Ground-state bootstrap of an anharmonic well in a magnetic field

A spinless particle of unit mass and charge moves in ℝ², with ħ = 1, in a uniform field B = 3 across the plane. H = ½(p − A)² + V, with A = ½B(−y, x) and
  V = −0.5x² + 0.5x⁴ + 2y² + 0.25y⁴ − 0.5x²y².
Bound the ground energy E₀ on both sides.

Bounds, including those on V and trial energies, are rounded outwards (lower ones down, upper ones up). Widths, growth factors and percentages come from the printed numbers, and keep two significant digits.

Expanded,
  H = 0.5p_x² + 0.5p_y² − 1.5xp_y + 1.5yp_x + 0.5x⁴ − 0.5x²y² + 0.25y⁴ + 0.625x² + 3.125y².
Means are averaged over the symmetries (x, y) → (−x, −y); y → −y with complex conjugation. The equations of motion are
  i[H, x] = p_x + 1.5y
  i[H, y] = p_y − 1.5x
  i[H, p_x] = 1.5p_y − 2x³ + xy² − 1.25x
  i[H, p_y] = −1.5p_x + x²y − y³ − 6.25y
and stationarity gives
  O = xy: ⟨xp_y⟩ + ⟨yp_x⟩ − 1.5⟨x²⟩ + 1.5⟨y²⟩ = 0
  O = xp_x: ⟨p_x²⟩ + 1.5⟨xp_y⟩ + 1.5⟨yp_x⟩ − 2⟨x⁴⟩ + ⟨x²y²⟩ − 1.25⟨x²⟩ = 0
  O = yp_y: ⟨p_y²⟩ − 1.5⟨xp_y⟩ − 1.5⟨yp_x⟩ + ⟨x²y²⟩ − ⟨y⁴⟩ − 6.25⟨y²⟩ = 0
No operator lowers the ground energy, so ⟨O†[H, O]⟩ ≥ 0:
  O = x − iy: −⟨xp_y⟩ + ⟨yp_x⟩ + 1.5⟨x²⟩ + 1.5⟨y²⟩ + 1 ≥ 0
  O = p_x + ip_y: −1.5⟨p_x²⟩ − 1.5⟨p_y²⟩ + 2⟨x³p_y⟩ + ⟨x²yp_x⟩ − ⟨xy²p_y⟩ − ⟨y³p_x⟩ + 1.25⟨xp_y⟩ − 6.25⟨yp_x⟩ + 2.5⟨x²⟩ + ⟨y²⟩ + 3.75 ≥ 0
  O = p_x − ip_y: 1.5⟨p_x²⟩ + 1.5⟨p_y²⟩ − 2⟨x³p_y⟩ − ⟨x²yp_x⟩ + ⟨xy²p_y⟩ + ⟨y³p_x⟩ − 1.25⟨xp_y⟩ + 6.25⟨yp_x⟩ + 2.5⟨x²⟩ + ⟨y²⟩ + 3.75 ≥ 0
  O = p_x − ix: −⟨p_x²⟩ + 1.5⟨xp_y⟩ − 1.5⟨yp_x⟩ − 2⟨x⁴⟩ + ⟨x²y²⟩ + 1.75⟨x²⟩ − 0.5⟨y²⟩ + 1.125 ≥ 0
  O = p_y − iy: −⟨p_y²⟩ + 1.5⟨xp_y⟩ − 1.5⟨yp_x⟩ + ⟨x²y²⟩ − ⟨y⁴⟩ − 0.5⟨x²⟩ − 4.75⟨y²⟩ + 3.625 ≥ 0
Products of x and p are Weyl-ordered.

The lowest Landau level and V ≥ −0.126, which a sum of squares proves, give E₀ ≥ 1.374. With mixed moments, H equals 1.69 + Σ v†Gv, where the positive pivots of G's Gaussian elimination show that it is a sum of squares:
  v = (y², x², 1), G = [0.25, −0.25, 0.1325; −0.25, 0.5, −0.3025; 0.1325, −0.3025, 0.2], pivots ≈ 0.25, 0.25, 0.014
    v†Gv = 0.5x⁴ − 0.5x²y² + 0.25y⁴ − 0.605x² + 0.265y² + 0.2
  v = (p_y, ip_x, iy, x), G = [0.5, −0.396, −1.16, −0.75; −0.396, 0.5, 0.75, 0.73; −1.16, 0.75, 2.86, 1.62; −0.75, 0.73, 1.62, 1.23], pivots ≈ 0.50, 0.19, 0.016, 0.0051
    v†Gv = 0.5p_x² + 0.5p_y² − 1.5xp_y + 1.5yp_x + 1.23x² + 2.86y² − 1.89
So E₀ ≥ 1.69.

By themselves, squares O†O with O above weight 2 add nothing, since their leading terms can't cancel. They count in the rows that impose both ⟨O†O⟩ ≥ 0 and ⟨O†[H, O]⟩ ≥ 0. The weights are 1 for x and y and 2 for each momentum. The table has the least and greatest ⟨H⟩ that the constraints allow, for all O up to a weight, from exactly checked semidefinite duals. The width between them is relative to E₀ − min V ≈ 2.05.

constraints | free moments | lower | upper | width | seconds
squares only | 9 | 1.71 | none | — | 0.02
both, weight 2 | 7 | 1.71 | 2.13 | 0.20 | 0.03
both, weight 3 | 15 | 1.9240 | 1.986 | 0.030 | 0.05
both, weight 4 | 24 | 1.928827 | 1.92979 | 4.7×10⁻⁴ | 0.1
both, weight 5 | 39 | 1.92886564 | 1.92886672 | 5.3×10⁻⁷ | 0.4

A trial state with 46 oscillator states a mode gives E₀ ≤ 1.92886575. With constraints left out at weight 4, each bound's distance from the opposite end of the best interval, [1.92886564, 1.92886575], grows by the factor in brackets:

restriction | lower | upper
momenta appear in no product | 1.911 (×460) | 2.13 (×220)
no product of two momenta | 1.92868 (×4.8) | 1.9311 (×2.4)
no O above weight 2 mixes variables | 1.9250 (×100) | 1.976 (×51)
⟨O†[H, O]⟩ ≥ 0 only to weight 3, stationarity kept | 1.9240 (×130) | 1.986 (×62)
⟨O†O⟩ only to weight 3 | 1.9264 (×64) | 1.953 (×26)

With ⟨H⟩ at most the trial state's energy, the constraints bound other means, beside uncertified values.

mean of | certified at weight 4 | an optimum with squares only
L = xp_y − yp_x | [0.1431, 0.1442] | 0.48
x² + y² | [0.57021, 0.57090] | 0.85
x² − y² | [0.22350, 0.22418] | 0.52
(x² + y²)² | [0.64597, 0.64692] | 0.72

The trial states (x + iy)ᵐ exp(−(x² + y²)/4v) have energies
  m = 0: 0.25/v + 3.75v + 1.75v² ≤ 2.043 at v = 0.23
  m = 1: 0.5/v − 1.5 + 7.5v + 5.25v² ≤ 2.677 at v = 0.23
At B = 0, weight 4 and a trial state put the ground energy in [1.314839, 1.314884], so the diamagnetic shift is in [0.6139816, 0.6140268]. Keeping the zero-field state adds B²⟨x² + y²⟩/8 ≈ 0.817, which is 33% above the shift's upper bound. In other fields, at weight 4:

B | E₀ | ⟨xp_y − yp_x⟩
1.5 | [1.4864, 1.4878] | [0.0661, 0.0681]
4.5 | [2.5195, 2.5209] | [0.2316, 0.2386]
6 | [3.1811, 3.1830] | [0.338, 0.354]